Bounds without integrals for a quadratic-plus-octic potential in three dimensions

(a) A particle in three dimensions has H = −∇² + V with V = r⁸ + 9r² (ħ²/2m = 1). E₀ is its lowest energy with angular momentum ℓ = 1. Enclose E₀ between the extremes of local energies.
(b) As in (a), with V = 4r⁸ + 9r².

Bounds are rounded outwards (lower ones down, upper ones up). Gaps and percentages come from the rounded numbers as printed.

(a) Writing ψ = rYf(r), with Y a spherical harmonic, makes f a radial function in 5 dimensions, with ∇²f = f″ + 4f′/r and weight r⁴.

The positive function φ = exp(−∫W dr) has the local energy U = Hφ/φ = V + div W − W², where div W = W′ + 4W/r. Barta's inequality gives E₀ ≥ inf U. If φ has finite energy, its energy is an average of U, so E₀ ≤ sup U too.

With W = br⁴ + ar, U = (1 − b²)r⁸ − 2abr⁵ + 8br³ + (9 − a²)r² + 5a, and inf U is largest near a = 3.24 and b = 0.445. For W = 21r⁴/50 + 81r/25,
  div W = 84r³/25 + 81/5 and W² = 441r⁸/2500 + 1701r⁵/625 + 6561r²/625
  U = 2059r⁸/2500 − 1701r⁵/625 + 84r³/25 − 936r²/625 + 81/5
  U − 242/15 = (r − 1)²[(r − 2/5)²(2059r⁴/2500 + 14413r³/6250 + 1109r²/300 + 35r/12 + 5/12) + 45677r⁴/93750 + 229213r³/937500] + 13r³/3750 + 69r²/2500 ≥ 0
so E₀ ≥ 242/15 > 16.13.

The same form can make sup U small instead. For W = r⁴ + 10r/3,
  div W = 8r³ + 50/3 and W² = r⁸ + 20r⁵/3 + 100r²/9
  U = −20r⁵/3 + 8r³ − 19r²/9 + 50/3
  52/3 − U = 20r⁵/3 − 8r³ + 19r²/9 + 2/3 = (r − 3/4)²(20r³/3 + 10r² + 256r/81 + 32/27) + 29r³/324 + r²/24 ≥ 0
so E₀ ≤ 52/3 < 17.34. Here φ = e^(−r⁵/5 − 5r²/3) decays.

So 16.13 ≤ E₀ ≤ 17.34, a gap of 7.4% of the height above the bottom of the well. Numerically (uncertified) E₀ ≈ 16.304. On the same scale the lower bound misses it by 1.1%, and the upper by 6.4%.

(b) With W = br⁴ + ar, U = (4 − b²)r⁸ − 2abr⁵ + 8br³ + (9 − a²)r² + 5a, and inf U is largest near a = 3.58 and b = 1.11. For W = 7r⁴/6 + 107r/30,
  div W = 28r³/3 + 107/6 and W² = 49r⁸/36 + 749r⁵/90 + 11449r²/900
  U = 95r⁸/36 − 749r⁵/90 + 28r³/3 − 3349r²/900 + 107/6
  U − 177/10 = (r − 1)²[(r − 1/3)²(95r⁴/36 + 190r³/27 + 1107r²/100 + 219r/25 + 29/25) + 3361r⁴/2700 + 434r³/6075] + 13r/225 + 1/225 ≥ 0
so E₀ ≥ 177/10 = 17.7.

The same form can make sup U small instead. For W = 2r⁴ + 7r/2,
  div W = 16r³ + 35/2 and W² = 4r⁸ + 14r⁵ + 49r²/4
  U = −14r⁵ + 16r³ − 13r²/4 + 35/2
  153/8 − U = 14r⁵ − 16r³ + 13r²/4 + 13/8 = (r − 3/4)²(14r³ + 21r² + 61r/8 + 23/8) + 3r/128 + 1/128 ≥ 0
so E₀ ≤ 153/8 < 19.13. Here φ = e^(−2r⁵/5 − 7r²/4) decays.

With W = kr⁴ + br³ + ar, U = (4 − k²)r⁸ − 2bkr⁷ − b²r⁶ − 2akr⁵ − 2abr⁴ + 8kr³ + (−a² + 7b + 9)r² + 5a, and inf U is largest near a = 3.75, b = −0.754 and k = 1.79. For W = 17r⁴/10 − 2r³/3 + 56r/15,
  div W = 68r³/5 − 14r²/3 + 56/3 and W² = 289r⁸/100 − 34r⁷/15 + 4r⁶/9 + 952r⁵/75 − 224r⁴/45 + 3136r²/225
  U = 111r⁸/100 + 34r⁷/15 − 4r⁶/9 − 952r⁵/75 + 224r⁴/45 + 68r³/5 − 2161r²/225 + 56/3
  U − 893/50 = (r − 1)²[(r − 3/5)²(111r⁴/100 + 4156r³/729 + 1106r²/81 + 968r/81 + 121/54) + 21047r⁵/182250 + 112393r⁴/607500] + r⁷/450 + r⁶/60 ≥ 0
so E₀ ≥ 893/50 = 17.86.

The same form can make sup U small instead. For W = 9r⁴/4 − 17r³/16 + 59r/16,
  div W = 18r³ − 119r²/16 + 295/16 and W² = 81r⁸/16 − 153r⁷/32 + 289r⁶/256 + 531r⁵/32 − 1003r⁴/128 + 3481r²/256
  U = −17r⁸/16 + 153r⁷/32 − 289r⁶/256 − 531r⁵/32 + 1003r⁴/128 + 18r³ − 3081r²/256 + 295/16
  295/16 − U = r²(r − 11/12)²[r(r − 5/2)²(17r/16 + 119/48) + (51/64)(r − 4)² + 181067r/255552 + 3045/1936] + 16081r⁵/287496 + 5479r⁴/209088 ≥ 0
so E₀ ≤ 295/16 < 18.44. Here φ = e^(−9r⁵/20 + 17r⁴/64 − 59r²/32) decays.

So 17.86 ≤ E₀ ≤ 18.44, a gap of 3.2% of the height above the bottom of the well. Numerically (uncertified) E₀ ≈ 17.948. On the same scale the lower bounds 17.70 and 17.86 miss it by 1.4% and 0.49%, and the upper bounds 19.13 and 18.44 by 6.6% and 2.7%.